3-state Potts model on the Shastry–Sutherland lattice, with J₁, J₂, J₃, J₄ and J₆

The infinite Shastry–Sutherland lattice has sites (1,−2), (−2,−1), (2,1), (−1,2), repeated with periods (6,0) and (0,6), with metric R² = x² + y². Each site has one of 3 colours s, and H = Σ J δ(sᵢ, sⱼ), counting each pair once, with couplings labelled by symmetry class.

class | R² | example | pairs per site
1 | 8 | (4,−1) to (2,1) | 1/2
2 | 10 | (2,1) to (−1,2) | 2
3 | 20 | (−2,−1) to (2,1) | 1
4 | 32 | (1,−2) to (5,2) | 1/2
6 | 36 | (−4,1) to (2,1) | 2

Bound the ground-state energy per site, E₀, for (J₁, J₂, J₃, J₄, J₆) = (−4, 1, −2, 1, 4), (6, −5, 1, −2, 1) and (20, −19, 7, −1, 8).

With spatial averages P = ⟨δ(sᵢ, sⱼ)⟩, the energy per site is E = (1/2)J₁P₁ + 2J₂P₂ + J₃P₃ + (1/2)J₄P₄ + 2J₆P₆. An inequality that holds in every state of a small cluster can be averaged over all the cluster's symmetry images. That makes it a linear constraint on these moments in any configuration, periodic or not. Below, a, b, c, … are the values on a cluster's sites, in order, and brackets give the classes of their pairs. Each step adds a constraint that the last optimum violates, and minimizes E again. The steps were picked from a wider search, with the final certificate known.

For (−4, 1, −2, 1, 4), E = −2P₁ + 2P₂ − 2P₃ + (1/2)P₄ + 8P₆. Term by term, E ≥ −4 at the moments (P₁, P₂, P₃, P₄, P₆) = (1, 0, 1, 0, 0).
On the triangle a (1,−2), b (−1,2), c (1,4) [bc in class 1; ab in 3; ac in 6], weights 1, −1, 1 give ⟨Σ N²⟩ = 3 − 2P₁ − 2P₃ + 2P₆ ≥ 1, or L₁ = 1 − P₁ − P₃ + P₆ ≥ 0. Here N is the total weight of the sites of one colour, and 3 integers with a given sum have the least Σ N² when as equal as possible. It was −1 at the last optimum; now linear programming gives E ≥ −2 at (1, 0, 0, 0, 0).
On the 4-site cluster a (1,−2), b (2,1), c (−1,2), d (5,2) [ab, bc, bd in 2; ac in 3; ad in 4; cd in 6], unit weights give ⟨Σ N²⟩ = 4 + 6P₂ + 2P₃ + 2P₄ + 2P₆ ≥ 4+1+1, or L₂ = −1 + 3P₂ + P₃ + P₄ + P₆ ≥ 0. It was −1, but (0, 0, 1, 0, 0) still reaches −2.
On the rhombus a (1,−2), b (4,−1), c (2,1), d (5,2) [bc in 1; ab, ac, bd, cd in 2; ad in 4], unit weights give ⟨Σ N²⟩ = 4 + 2P₁ + 8P₂ + 2P₄ ≥ 4+1+1, or L₃ = −1 + P₁ + 4P₂ + P₄ ≥ 0. It was −1; now E ≥ −7/4 at (1/2, 0, 1/2, 1/2, 0).
The certificate is E + 7/4 = (9/4)L₁ + (1/4)L₂ + (1/4)L₃ + (1/4)P₂ + (11/2)P₆, in which no term is negative. From above, a search of periodic cells suggests colour 1 where x − y ≡ 0, 1, 8 mod 9; colour 2 for 2, 3, 4; otherwise colour 3 (12-site cell). Per cell 3 of 6, 0 of 24, 6 of 12, 3 of 6 and 0 of 24 pairs are alike, which matches the optimum, so E₀ = −7/4.
Relative to the ordering energy (a uniformly random configuration’s energy minus this one’s), 13/6 + 7/4 = 47/12, the gap went 57%, 6.4%, 6.4%, 0, and dropping one constraint reopens it to 57% (L₁), 6.4% (L₂) or 6.4% (L₃). For general couplings the multipliers are (J₄ − J₁ − 2J₃)/4 on L₁, (2J₃ + J₄ − J₁)/4 on L₂, (J₁ − 2J₃ + J₄)/4 on L₃, (8J₂ + 2J₃ − J₁ − 7J₄)/4 on P₂ and (J₁ − J₄ + 4J₆)/2 on P₆. Varying J₂ alone, the proof holds for J₂ ≥ 7/8.

For (6, −5, 1, −2, 1), E = 3P₁ − 10P₂ + P₃ − P₄ + 2P₆. With L₁ to L₃, E ≥ −11 at (0, 1, 0, 1, 0).
On (2,1), (−1,2), (1,4) [bc in 1; ab, ac in 2], weights −1, 1, 1 give ⟨Σ N²⟩ = 3 + 2P₁ − 4P₂ ≥ 1, or L₄ = 1 + P₁ − 2P₂ ≥ 0. It was −1; now E ≥ −8 at (1, 1, 0, 1, 0).
On (1,−2), (2,1), (1,4) [ab, bc in 2; ac in 6], weights 1, −1, 1 give ⟨Σ N²⟩ = 3 − 4P₂ + 2P₆ ≥ 1, or L₅ = 1 − 2P₂ + P₆ ≥ 0. It was −1; now E ≥ −6 at (0, 1/2, 0, 1, 0).
On a (1,−2), b (2,1), c (−1,2), d (1,4) [cd in 1; ab, bc, bd in 2; ac in 3; ad in 6], weights 1, −1, 1, 1 give ⟨Σ N²⟩ = 4 + 2P₁ − 6P₂ + 2P₃ + 2P₆ ≥ 1+1, or L₆ = 1 + P₁ − 3P₂ + P₃ + P₆ ≥ 0. It was −1/2, but (1, 1, 0, 1, 1) still reaches −6.
On (1,−2), (2,1), (−1,2) [ab, bc in 2; ac in 3], weights 1, −1, 1 give ⟨Σ N²⟩ = 3 − 4P₂ + 2P₃ ≥ 1, or L₇ = 1 − 2P₂ + P₃ ≥ 0. It was −1; now E ≥ −17/3 at (1/3, 2/3, 1/3, 1, 1/3).
On a (1,−2), b (−2,−1), c (−4,1), d (2,1), e (−1,2), f (1,4), with [ab] for δ(a, b), add these lines, whose means follow the arrows:
  4[bc] → 4P₁
  −2[df] − 3[ab] − 4([be] + [ce] + [de]) − 5[ad] → −22P₂
  4[ae] + 3[bd] → 7P₃
  2([af] + [cd]) → 4P₆
  2[cf] − 2[ac] → 0, in a further class 5, with R² = 34
Over 3⁶ states the least sum is −9, so L₈ = 9 + 4P₁ − 22P₂ + 7P₃ + 4P₆ ≥ 0. It was −2/3; now E ≥ −73/13 at (3/13, 8/13, 5/13, 1, 3/13).
On (1,−2), (−1,2), (5,2) [ab in 3; ac in 4; bc in 6], weights −1, 1, 1 give ⟨Σ N²⟩ = 3 − 2P₃ − 2P₄ + 2P₆ ≥ 1, or L₉ = 1 − P₃ − P₄ + P₆ ≥ 0. It was −2/13; now E ≥ −11/2 at (1/2, 3/4, 1/2, 1, 1/2).
The certificate is E + 11/2 = 2L₄ + (1/4)L₅ + (1/4)L₈ + (3/4)L₉ + (1/4)(1 − P₄). Take colour 1 where 3x + y ≡ 1, 3 mod 8; otherwise colour 2 (16-site cell). Per cell 4 of 8, 24 of 32, 8 of 16, 8 of 8 and 16 of 32 pairs are alike, which matches the optimum, so E₀ = −11/2.
Relative to the ordering energy, −5/3 + 11/2 = 23/6, the gap went 143%, 65%, 13%, 13%, 4.3%, 3.0%, 0, and dropping one constraint reopens it to 42% (L₄), 4.3% (L₈) or 3.0% (L₉). Dropping just L₅ costs nothing. The simpler choice of colour 1 everywhere has moments (1, 1, 1, 1, 1), so the certificate's nonzero term is L₈ = 2, and it lies (1/4)·2 = 1/2 above the lower bound.

For (20, −19, 7, −1, 8), E = 10P₁ − 38P₂ + 7P₃ − (1/2)P₄ + 16P₆. With L₁ to L₉, E ≥ −63/4 at (0, 1/2, 1/2, 1/2, 0).
On a (1,−2), b (−2,−1), c (4,−1), d (2,1), e (−1,2), f (5,2), g (1,4), k (−2,5), l (4,5), add:
  8[eg] + 3[cd] → 11P₁
  −([be] + [ek] + [gk] + [gl]) − 3([ab] + [fl]) − 4([ac] + [cf]) − 6([ad] + [df]) − 8([de] + [dg]) → −46P₂
  2([bd] + [dl]) + [ae] + [fg] → 6P₃
  −[dk] → −P₄
  6([ag] + [ef]) + 4([bc] + [cl]) + 2([bk] + [kl]) → 24P₆
  [ak] + [fk] − ([al] + [bf]) → 0, in a further class 7, with R² = 58
Over 3⁹ states the least sum is −19, so L₁₀ = 19 + 11P₁ − 46P₂ + 6P₃ − P₄ + 24P₆ ≥ 0. It was −3/2; now E ≥ −76/5 at (1/5, 3/5, 2/5, 4/5, 1/5).
On a (1,−2), b (−2,−1), c (4,−1), d (−4,1), e (2,1), f (−1,2), g (1,4), add:
  3[bd] + 2[ce] + [fg] → 6P₁
  −[eg] − 3([ab] + [ae] + [bf] + [df]) − 4([ac] + [ef]) → −21P₂
  3[be] + 2[af] → 5P₃
  3([bc] + [de]) → 6P₆
  [cg] − [cf] → 0, in class 5
Over 3⁷ states the least sum is −8, so L₁₁ = 8 + 6P₁ − 21P₂ + 5P₃ + 6P₆ ≥ 0. It was −1/5; now E ≥ −693/46 at (6/23, 13/23, 7/23, 19/23, 3/23).
On a cluster of 12 sites, optimized weights (not listed), checked on all 3¹² states, give L₁₂ = 13 + 9P₁ − 33P₂ + 7P₃ − P₄ + 13P₆ ≥ 0. It was −7/23; now E ≥ −286/19 at (1/19, 10/19, 8/19, 8/19, 2/19).
On a (−1,−4), b (5,−4), c (1,−2), d (7,−2), e (4,−1), f (2,1), g (−1,2), k (5,2), l (1,4), m (7,4), add:
  8([bd] + [gl]) + 5[ef] − ([ac] + [km]) → 19P₁
  −6([ce] + [cf] + [ek] + [fk]) − 8([be] + [de] + [fg] + [fl]) → −56P₂
  2([bc] + [cg] + [dk] + [kl]) → 8P₃
  −[ck] → −P₄
  6([bk] + [cd] + [cl] + [gk]) + [ab] + [ag] + [dm] + [lm] → 28P₆
  [ae] + [af] + [em] + [fm] − ([bf] + [df] + [eg] + [el]) → 0, in class 5
Over 3¹⁰ states the least sum is −22, so L₁₃ = 22 + 19P₁ − 56P₂ + 8P₃ − P₄ + 28P₆ ≥ 0. It was −11/19; now E ≥ −4455/296 at (6/37, 161/296, 109/296, 15/37, 15/148).
The certificate is E + 4455/296 = (27/37)L₆ + (131/296)L₁₀ + (95/148)L₁₁ + (2/37)L₁₂ + (1/296)L₁₃. Take colour 1 where 3x + 2y ≡ 1, 2, 5, 8, 28, 31, 34, 35 mod 36; colour 2 for 4, 7, 10, 11, 13, 14, 17, 20; otherwise colour 3 (24-site cell). Per cell 3 of 12, 24 of 48, 6 of 24, 3 of 12 and 0 of 48 pairs are alike, and the moments are (1/4, 1/2, 1/4, 1/4, 0), so −4455/296 ≤ E₀ ≤ −119/8. The gap, (95/148)·(1/4) + (2/37)·(1/4) + (1/296)·(1/2) = 13/74, comes from L₁₁ = 1/4, L₁₂ = 1/4 and L₁₃ = 1/2. The search did not close it.
Relative to the ordering energy, −11/6 + 119/8 = 313/24, the gap went 6.7%, 2.5%, 1.5%, 1.4%, 1.3%, and dropping one constraint widens it to 1.7% (L₆), 1.7% (L₁₀), 1.8% (L₁₁), 1.5% (L₁₂) or 1.4% (L₁₃). The simpler choice of colour 1 where 2x + 3y ≡ 1, 8, 10, 17 mod 24; colour 2 for 5, 7, 14, 16, 20, 23; otherwise colour 3 (16-site cell) has moments (1/4, 9/16, 3/8, 1/4, 1/8), so the certificate's nonzero terms are L₆ = 1/16, L₁₀ = 7/8, L₁₁ = 5/16, L₁₂ = 11/16 and L₁₃ = 3/2, and it lies (27/37)·(1/16) + (131/296)·(7/8) + (95/148)·(5/16) + (2/37)·(11/16) + (1/296)·(3/2) = 25/37 above the lower bound.

The searches whose results were kept took 1 s.